Weighted cluster bounds for the ionic Hubbard model on a chain with triangles and three sites per cell at n = 1/3

Spin-½ electrons move on an infinite one-dimensional lattice with sites A, B and C in each cell. Each cell's bonds, with the far end's cell offset in brackets, are of four types:
  α: A–B, A–C
  β: B–C
  γ: B–B(1), C–C(1)
  δ: B–C(1)
Coordination numbers are 2 for A, and 5 for B and C.

  H = −Σ_bonds t T_ij + Σ_sites [U d_i + ε n_i],

with T_ij = Σ_σ (c†_iσ c_jσ + h.c.), n_i = n_i↑ + n_i↓ and d_i = n_i↑ n_i↓. Here t = 1 and U = 16; ε = −0.5 on A; ε = 0.5 on B and C. There are n = 1/3 electrons per site, or 1 per cell, and e is the ground-state energy per site. How well do clusters of 2 to 8 sites, and stars, bound e from below?

Bounds are rounded outwards (lower ones down, upper ones up), and levels are rounded down unless marked “about”; a tiny safety margin can shift even round values. Unless stated otherwise, gaps and percentages come from the printed numbers.

Single bonds. Sharing each site's terms equally among its bonds writes H − μ Σ n_i, with μ = −3.2, as a sum of two-site operators h.
  α, 2 per cell (1 = A, 2 = B): h = −T_12 + 8 d_1 + 3.2 d_2 + 1.35 n_1 + 0.74 n_2. With N = 0 to 4 electrons the lowest levels are 0, −0.0005, 1.2879, 5.8510 and 15.38.
  β, 1 per cell (1 = B, 2 = C): h = −T_12 + 3.2(d_1 + d_2) + 0.74(n_1 + n_2). The levels are 0, −0.26, 3.08 − 0.4√41 ≥ 0.5187, 4.42 and 9.36.
  γ, 2 per cell (1 = B, 2 = B): the same h as β.
  δ, 1 per cell (1 = B, 2 = C): the same h as β.
A cell has ⟨Σ n_i⟩ = 1, so e ≥ [2 × (−0.0005) − 0.26 + 2 × (−0.26) − 0.26 − 3.2]/3 ≥ −1.4137.

Stars. Give each site its own terms, with μ = −1, and half of each of its bonds. Its neighbours then enter through a single orbital 2, with hopping ½√(Σt²).
  A: Σt² = 2 × 1², so h = −√0.5 T_12 + 16 d_1 + 0.5 n_1, with lowest levels 0, −0.5, −0.8025, 8.75 − 0.25√1097 ≥ 0.4697 and 17 for N = 0 to 4.
  B and C: Σt² = 5 × 1², so h = −√1.25 T_12 + 16 d_1 + 1.5 n_1, with lowest levels 0, 0.75 − 0.25√29 ≥ −0.5963, −1.0366, 10.25 − 0.25√1245 ≥ 1.4288 and 19 for N = 0 to 4.
So e ≥ [−0.8025 + 2 × (−1.0366) − 1]/3 = −1.2919.

Upper bounds come from trial states. Uncorrelated sites, filled at random so as to minimize just the on-site terms, have energy −1/6. A Hartree–Fock state in a doubled cell (local spins up to 0.21, hardly any net spin) gives e ≤ −0.7971. Matrix-product states of bond dimension 16, 40 and 100 give e ≤ −0.9266, −0.9322 and −0.9331. A gap is the distance from a lower bound to −0.9331, relative to the energy −1/6 + 0.9331 ≈ 0.7664 gained over the uncorrelated sites.

Anderson's clusters. Averaging a ground state over the lattice's symmetries keeps its energy and gives equivalent terms equal means. The equivalent sites are B ~ C. So if a cluster operator h has the same total coefficient, for each type of term, as one cell of H − μ Σ n_i, then 3e − μ = ⟨h⟩, which is at least the lowest level λ of h over all sectors of particle number and Sᶻ. Each bound has its own best μ, and a cluster's means refer to a mixture of the lowest states of h with the right density. Several clusters (I, II, …) may share h, and then their λ add. In equal sharing, each of them counts once for every symmetric copy that it has per cell. The table gives the lower bound on e when each total is shared equally, and when the shares are optimized. Sites are named by position, so B1 is site B of cell 1.
row | sites | shape | bonds | largest sector | equal weights | optimized | gap | seconds
(a) | B0 C0 C1; A0 B0 C0 | triangle; triangle | 1β 1γ 1δ; 2α 1β | 9 | −1.3123 | −1.2778 | 45% | 0.1
(b) | A0 B0 C0 C1 | two triangles | 2α 1β 1γ 1δ | 36 | −1.1782 | −1.1690 | 31% | <0.1
(c) | B0 A1 B1 C1 C2 | three triangles | 2α 1β 2γ 2δ | 100 | −1.2004 | −1.1428 | 27% | 0.1
(d) | A0 B0 C0 A1 B1 C1 | four triangles | 4α 2β 2γ 1δ | 400 | −1.1614 | −1.1433 | 27% | 0.3
(e) | B0 C0 A1 B1 C1 C2 | four triangles | 2α 2β 3γ 2δ | 400 | −1.1958 | −1.1128 | 23% | 0.9
(f) | A0 B0 C0 A1 B1 C1 C2 | five triangles | 4α 2β 3γ 2δ | 1225 | −1.0774 | −1.0452 | 15% | 2
(g) | B0 C0 A1 B1 C1 B2 C2 | five triangles | 2α 3β 4γ 2δ | 1225 | −1.1393 | −1.0489 | 15% | 1
(h) | B0 A1 B1 C1 A2 B2 C2 C3 | six triangles | 4α 2β 4γ 3δ | 4900 | −1.0605 | −1.0092 | 9.9% | 12
With equal weights (c) and (e) each lose to some smaller cluster. Optimized, (f) with 7 sites beats every equal-weight row.

Number the sites as listed, from 1. Row (a) has bonds β 12, γ 23, δ 13 in I and α 12 13, β 23 in II. Its optimized weights, at μ = −1.89, round to
  h on I = −0.73 T_12 − 2 T_23 − T_13 + 8 d_1 + 8 d_2 + 8 d_3 + 0.4 n_1 + 1.4 n_2 + 1.67 n_3.
  h on II = −2(T_12 + T_13)/2 − 0.27 T_23 + 16 d_1 + 8(d_2 + d_3)/2 + 1.39 n_1 + 1.31(n_2 + n_3)/2.
With 0, 1, 2, … electrons the lowest levels are about 0.00, −1.330, −1.328, 1.60, 10.05, 19.38, 30.94 on I; 0.00, −0.613, −0.32, 1.72, 6.42, 11.86, 29.40 on II. The proved minima give e ≥ [−1.3301 − 0.6134 − 1.89]/3 ≥ −1.2779. Keeping more decimals of the minima gives −1.2778.

Row (c) has bonds α 23 24, β 34, γ 13 45, δ 14 35. Its optimized weights, at μ = −2.61, round to
  h = −2(T_23 + T_24)/2 − T_34 − 2(T_13 + T_45)/2 − (T_14 + T_35)/2 + 16 d_2 + 9.36(d_1 + d_5)/2 + 22.64(d_3 + d_4)/2 + 2.11 n_2 + 2.04(n_1 + n_5)/2 + 4.18(n_3 + n_4)/2.
The levels are about 0.00, −0.818, −0.818, 0.58, 3.00, 6.69, 12.62, 18.94, 31.77, 46.21, 64.66. The proved minimum gives e ≥ [−0.8185 − 2.61]/3 ≥ −1.1429. A separate certificate, not shown, has less rounded coefficients, and its own minimum over all particle numbers gives −1.1428.

Row (e) has bonds α 34 35, β 12 45, γ 14 25 56, δ 15 46. Its optimized weights, at μ = −1.07, round to
  h = −0.4 T_34 − 1.6 T_35 + 0.06 T_12 − 1.06 T_45 − 0.01 T_14 − 1.02 T_25 − 0.97 T_56 − 1.01 T_15 + 0.01 T_46 + 16 d_3 + 2.74 d_1 + 2.75 d_2 + 4.39 d_4 + 19.32 d_5 + 2.8 d_6 + 0.57 n_3 − 0.09 n_1 − 0.08 n_2 + 0.24 n_4 + 3.15 n_5 − 0.08 n_6.
The levels are about 0.00, −1.44, −2.268, −2.263, −2.16, −1.57, 0.37, 2.86, 5.49, 9.63, 15.57, 32.36, 55.42. The proved minimum gives e ≥ [−2.2683 − 1.07]/3 ≥ −1.1128.

Row (f) has bonds α 12 13 45 46, β 23 56, γ 25 36 67, δ 26 57. In its certificate, at μ = −0.97, h is the sum over rows of the coefficient times the average of the operators.
operators | equal share | mean at equal shares (uncertified) | optimized coefficient, rounded
T_ij on α bonds, total −2:
  T_12 | 1/4 | 0.54 | −0.7
  T_13 | 1/4 | 0.55 | −0.35
  T_45 | 1/4 | 0.59 | −0.14
  T_46 | 1/4 | 0.61 | −0.81
T_ij on β bonds, total −1:
  T_23 | 1/2 | 0.61 | −0.29
  T_56 | 1/2 | 0.73 | −0.71
T_ij on γ bonds, total −2:
  T_25 | 1/3 | 0.62 | −0.39
  T_36 | 1/3 | 0.59 | −0.83
  T_67 | 1/3 | 0.58 | −0.78
T_ij on δ bonds, total −1:
  T_26 | 1/2 | 0.69 | −0.88
  T_57 | 1/2 | 0.54 | −0.12
d_i on A, total 16:
  d_1 | 1/2 | 0.0008 | 7.7
  d_4 | 1/2 | 0.001 | 8.3
d_i on B and C, total 32:
  d_2 | 1/5 | 0.01 | 6.96
  d_3 | 1/5 | 0.003 | 4.44
  d_5 | 1/5 | 0.01 | 4.46
  d_6 | 1/5 | 0.01 | 13.54
  d_7 | 1/5 | 0.001 | 2.6
n_i on A, total 0.47:
  n_1 | 1/2 | 0.33 | 0.37
  n_4 | 1/2 | 0.29 | 0.1
n_i on B and C, total 2.94:
  n_2 | 1/5 | 0.37 | 0.73
  n_3 | 1/5 | 0.31 | 0.26
  n_5 | 1/5 | 0.38 | 0.17
  n_6 | 1/5 | 0.45 | 1.73
  n_7 | 1/5 | 0.22 | 0.05
The levels are about 0.00, −1.32, −2.165, −2.166, −1.96, −1.51, −0.29, 1.65, 4.74, 9.26, 14.49, 21.95, 30.35, 39.22, 54.82. The proved minimum gives e ≥ [−2.1660 − 0.97]/3 ≥ −1.0454. A separate certificate with less rounded coefficients gives −1.0452. Equal weights let ⟨n_6⟩ exceed ⟨n_7⟩ by 0.23, and the optimum brings both to about 0.36.

Reweighting (f) gains 0.0322, or 22% of its gap at equal weights. By the unrounded bounds of separate runs, reweighting only n_i gives 67% of that gain, only T_ij gives 34% and only d_i gives 28%. Reweighting all but n_i gives 44%, all but T_ij gives 78% and all but d_i gives 79%.

The gap 0.1121 of (f) splits among the terms of H by the difference of their uncertified means:
term | coefficient per site | mean in the bound | in the best trial state | part of the gap
T_ij on α bonds | −2/3 | 0.55735 | 0.56828 | −0.007
T_ij on β bonds | −1/3 | 0.64477 | 0.60461 | 0.013
T_ij on γ bonds | −2/3 | 0.58717 | 0.43361 | 0.102
T_ij on δ bonds | −1/3 | 0.59384 | 0.54077 | 0.018
d_i on A | 16/3 | 0.00086 | 0.00088 | 0.0001
d_i on B and C | 32/3 | 0.00525 | 0.00431 | −0.010
n_i on A | −1/6 | 0.28964 | 0.30203 | −0.002
n_i on B and C | 1/3 | 0.35518 | 0.34898 | −0.002

Result: −1.0092 ≤ e ≤ −0.9331, a gap of 9.9%. The lower bound comes from row (h), by a separate certificate that is not shown. The best mean-field energy found, −0.7971, is too high by 0.1360 to 0.2121.